Free energy of a spin-1 Heisenberg cluster of seven sites

Quantum spins a, b, c, d, e, f, g of size 1 have H = ΣJ S·S′ = 2 (a·c + a·d + a·f + b·c + b·d + b·g) + c·e + d·e + e·f + e·g. With ħ and Boltzmann's constant 1, bound F = −T ln Z at T = 3.

Bounds are rounded outwards (lower ones down, upper ones up), and the gaps between them come from the printed numbers.

There are 3⁷ = 2187 states. With X = S(S + 1) = 2, the means mₙ of Hⁿ over them are m₁ = 0, m₂ = ΣJ²XX′/3 = (6×4×2² + 4×2²)/3 = 112/3 and, with no triangles, m₃ = −ΣJ³XX′/6 = −(6×8×2² + 4×2²)/6 = −104/3. Exact integer traces give the next ones as 12608/3, −327800/27, 6890128/9, −345062872/81.

Adding angular momenta, 2 a·(c + d + f) ≥ −8, 2 b·(c + d + g) ≥ −8 and e·(c + d + f + g) ≥ −5, so H ≥ −21. Parallel spins give the ceiling 16.

Z/2187 is the mean over the spectrum of φ(x) = exp(−(1/3)x), whose derivatives alternate in sign. A Gauss, Radau or Lobatto rule replaces the spectrum by a few weighted nodes with the same first K moments. It fixes none, one or both of those two ends as nodes, and the others are the roots of an orthogonal polynomial. By Hermite's remainder it overestimates Z if it has a node at −21, and otherwise underestimates it.
K = 2: Radau gives (16/205) φ(−21) + (189/205) φ(16/9) ≈ 85.59 + 0.51, so F ≥ −36.438.
   Radau gives (48/55) φ(−7/3) + (7/55) φ(16) ≈ 1.8996 + 0.0006, so F ≤ −24.996.
K = 3: Lobatto gives 0.03850 φ(−21) + 0.8829 φ(−57/112) + 0.07862 φ(16) ≈ 42.22 + 1.05 + 0.0004, so F ≥ −34.374.
   Gauss, from the roots of 42x² + 39x − 1568, gives 0.46212 φ(−6.5920) + 0.53788 φ(5.6634) ≈ 4.1595 + 0.0814, so F ≤ −27.405.
K = 4: Radau, from the roots of 16135x² − 50617x − 485752, gives 0.015160 φ(−21) + 0.59987 φ(−4.138) + 0.38497 φ(7.275) ≈ 16.625 + 2.383 + 0.034, so F ≥ −31.911.
   Radau, from the roots of 1226x² + 7386x − 31193, gives 0.28430 φ(−8.8873) + 0.6793 φ(2.863) + 0.03637 φ(16) ≈ 5.500 + 0.262 + 0.0002, so F ≤ −28.324.
K = 5: Lobatto, from the roots of 245331x² + 470675x − 6754584, gives 0.0086803 φ(−21) + 0.41702 φ(−6.2934) + 0.54898 φ(4.3748) + 0.025318 φ(16) ≈ 9.519 + 3.398 + 0.128 + 0.0001, so F ≥ −30.777.
   Gauss, from the roots of x³ + 2.5008x² − 110.25x − 58.698, gives 0.13773 φ(−11.582) + 0.66002 φ(−0.5274) + 0.20225 φ(9.609) ≈ 6.542 + 0.787 + 0.008, so F ≤ −29.049.
K = 6: Radau, from the roots of x³ − 3.9204x² − 90.105x + 134.62, gives 0.005178 φ(−21) + 0.25443 φ(−8.5162) + 0.6137 φ(1.437) + 0.1267 φ(11.00) ≈ 5.678 + 4.349 + 0.380 + 0.003, so F ≥ −30.100.
   Radau, from the roots of x³ + 10.4072x² − 62.6174x − 259.859, gives 0.0718671 φ(−13.6057) + 0.5364 φ(−3.054) + 0.3746 φ(6.253) + 0.01710 φ(16) ≈ 6.701 + 1.485 + 0.047 + 8×10⁻⁵, so F ≤ −29.395.

Twenty traces took 5 s. Gaps are relative to −T ln 2187 − F, which is 6.62 at the last row's midpoint, and some odd K are skipped.
K | F ≥ | F ≤ | gap
6 | −30.100 | −29.395 | 11%
7 | −29.826 | −29.567 | 3.9%
8 | −29.733 | −29.646 | 1.3%
9 | −29.699 | −29.672 | 0.41%
10 | −29.6900 | −29.6828 | 0.11%
12 | −29.68648 | −29.68608 | 0.0060%
14 | −29.686275 | −29.686257 | 0.00027%
15 | −29.6862670 | −29.6862637 | 5.0×10⁻⁵%
For the lower bound at K = 6, the bond-by-bond floor −32 gives −32.147, and the floor −20.68 from a certified diagonalization gives −30.066.

The susceptibility has χT = tr M²e^(−H/T)/Z, with M = ΣSᶻ. The same rules bound that trace, on the spectrum weighted by M², and it is divided by the opposite bound on Z. The mean of M² over all states is ΣX/3 = 14/3, that of M²H is (2/9)ΣJXX′ = 128/9, and higher powers of H give 5968/27, 41392/27, 2196880/81, 19660592/81. With K = 12:
T | F ≥ | F ≤ | χT ≥ | χT ≤
12 | −93.880 | −93.879 | 3.632 | 3.633
6 | −49.405 | −49.404 | 2.854 | 2.855
3 | −29.687 | −29.686 | 1.837 | 1.839
3/2 | −23.19 | −23.12 | 0.98 | 1.12
3/4 | −21.77 | −21.26 | 0.27 | 1.82